Temple's bound for an excited level of H₆⁵⁺ as a piece of the face-centred cubic lattice

Nuclei 1–6, each of charge 1, are fixed at (0,0,2), (0,1,1), (0,2,0), (1,0,1), (1,1,2) and (2,2,2), in units of 3/√2. An electron in ℝ³, at distances r₁, …, r₆ from them, has H = −½Δ − 1/r₁ − … − 1/r₆ in atomic units. We enclose the lowest level E that transforms like x+z under Cs, about the centroid, from a trial function's mean ⟨H⟩ and variance σ².

Bounds are rounded outwards (lower ones down, upper ones up), and gaps come from the printed numbers. Each basis's ⟨H⟩ and Eckart's numerator are rounded up, and ρ and Eckart's denominator down.

The point group Cs makes the sites within {2,5} and {3,6} equivalent. The distances, which the sums use unrounded, are
site | to 1 | to 2 | to 3 | to 4 | to 5 | to 6 | others' charge/distance, summed
1 | 0 | 3 | 6 | 3 | 3 | 6 | 1.33
2 | 3 | 0 | 3 | 3 | 3 | 5.20 | 1.53
3 | 6 | 3 | 0 | 5.20 | 5.20 | 6 | 1.05
4 | 3 | 3 | 5.20 | 0 | 3 | 5.20 | 1.38

All trial functions below have E's symmetry. If ρ is at most the next level of that symmetry, then ⟨(H−E)(H−ρ)⟩ ≥ 0, so E ≥ ⟨H⟩ − σ²/(ρ − ⟨H⟩) once ⟨H⟩ < ρ. Birman–Schwinger with N Sturmian shells on each of the 6 sites and a bounded tail certifies these floors under the first three such levels:
N | lowest | second | third | time
2 | −3.56 | −3.55 | −2.43 | 30 ms
4 | −2.15 | −2.04 | −1.44 | 40 ms
6 | −1.95 | −1.65 | −1.28 | 0.1 s
8 | −1.91 | −1.57 | −1.25 | 0.6 s
11 | −1.894 | −1.533 | −1.238 | 7.2 s
So take ρ = −1.54.

As a first trial function u, add up
4e^(−0.15rᵢ²) + 10e^(−0.8rᵢ²) + 5e^(−5rᵢ²) for i = 2, and its negative for i = 5;
2e^(−0.8rᵢ²) + e^(−5rᵢ²) for i = 3, and its negative for i = 6.
With T = −½Δ and V = T − H, normalized u has ⟨T⟩ = 0.768, ⟨V⟩ = 2.625, ‖Tu‖² = 1.643, 2⟨Tu,Vu⟩ = 6.098 and ⟨V²⟩ = 8.226. So ⟨H⟩ is in [−1.857, −1.856] and σ² = ‖Hu‖² − ⟨H⟩² ≈ 1.643 − 6.098 + 8.226 − 3.448, from unrounded integrals, is at most 0.324, which gives E ≥ −1.857 − 0.324/0.316 ≥ −2.89.

Now give each site Gaussians with exponents 0.015×2.5ʲ, j = 0–32 for s, 0–16 for p, 0–7 for d and 2–5 for f, and keep their combinations of that symmetry; the interval integrals take 25 s. Temple uses the Ritz vector, and Lehmann's bound is Temple's maximized over the basis, which grows in j or in angular momentum, whichever gives the smaller σ². The split is the percentage of σ² within 0.1 of a site, from 0.1 to 1, and beyond 1 (uncertified).
basis | size | ⟨H⟩ | σ² ≤ | split | Temple | Lehmann | its gap/(−E)
s, j≤4 | 10 | −1.835 | 0.415 | 40/51/9 | −3.25 | −2.96 | 60%
s, j≤7 | 16 | −1.874 | 0.233 | 84/12/4 | −2.58 | −2.43 | 29%
s, j≤11 | 24 | −1.875 | 0.0547 | 76/6/18 | −2.04 | −2.03 | 8.2%
s, j≤16 | 34 | −1.8752 | 0.0171 | 25/17/58 | −1.927 | −1.926 | 2.7%
sp, j≤16 | 170 | −1.8851 | 0.00734 | 58/10/32 | −1.907 | −1.905 | 1.1%
sp, j≤21 | 180 | −1.88517 | 0.00364 | 16/20/64 | −1.8958 | −1.8938 | 0.46%
spd, j≤21 | 292 | −1.88619 | 0.000637 | 72/9/19 | −1.8881 | −1.8878 | 0.085%
spd, j≤26 | 302 | −1.886197 | 0.000243 | 26/23/51 | −1.88690 | −1.88671 | 0.027%
spdf, j≤26 | 382 | −1.886223 | 5.86×10⁻⁵ | 76/7/17 | −1.88640 | −1.88638 | 0.0083%
spdf, j≤32 | 394 | −1.8862232 | 1.85×10⁻⁵ | 24/22/54 | −1.886277 | −1.886263 | 0.0021%
In the last row Temple's bound is 1.85×10⁻⁵/0.346 ≈ 5.3×10⁻⁵ under ⟨H⟩, and beats the Sturmian floor −1.894.

Raising the top exponent from 9.2 to 358 divides σ² by 4.3 and lifts Temple's bound by 0.54, while the unrounded ⟨H⟩ moves by 0.001. A missing cusp costs variance in proportion to (charge × ψ)² at the site. The best ψ has |ψ| < 0.0001 at {1}, |ψ| = 0.46 at {2,5}, |ψ| = 0.095 at {3,6} and |ψ| < 0.0001 at {4}, which, counting every site, predicts shares of <1%, 96%, 4% and <1%; within 0.1 of the sites, the row s, j≤7 has <1%, 96%, 4% and <1%.

Leaving out some of the 394 functions moves the two unrounded bounds as follows:
left out | ⟨H⟩ rises by | Lehmann falls by
j>11 | 4.3×10⁻⁶ | 0.11
exponents up to 0.0375 | 3.3×10⁻⁸ | 3.1×10⁻⁷
p | 0.00081 | 0.0066
d | 0.00059 | 0.0043
f | 2.6×10⁻⁵ | 0.00033
those on {1} | 6.9×10⁻⁵ | 0.00083
those on {2,5} | 0.11 | 0.25
those on {3,6} | 0.0033 | 0.0027
those on {4} | 9.4×10⁻⁵ | 0.0011

The second level's floor from N = 4, −2.04, is under E itself and can't serve as ρ. With ρ = −1.65 from N = 6, Temple's last gap would be 7.8×10⁻⁵ in place of 5.3×10⁻⁵. Lehmann's method with two levels under ρ = −1.24 gives E ≥ −1.886245. Its floor for the second level of this symmetry, with the second Ritz value, puts that level in [−1.516934, −1.516891], which is [0.369289, 0.369354] above E. By Eckart's inequality, at most (⟨H⟩ − E)/(ρ − E) ≤ 2.2×10⁻⁵/0.346 ≤ 6.4×10⁻⁵ of the last Ritz vector's squared norm lies outside the true state. Altogether −1.886245 ≤ E ≤ −1.8862232.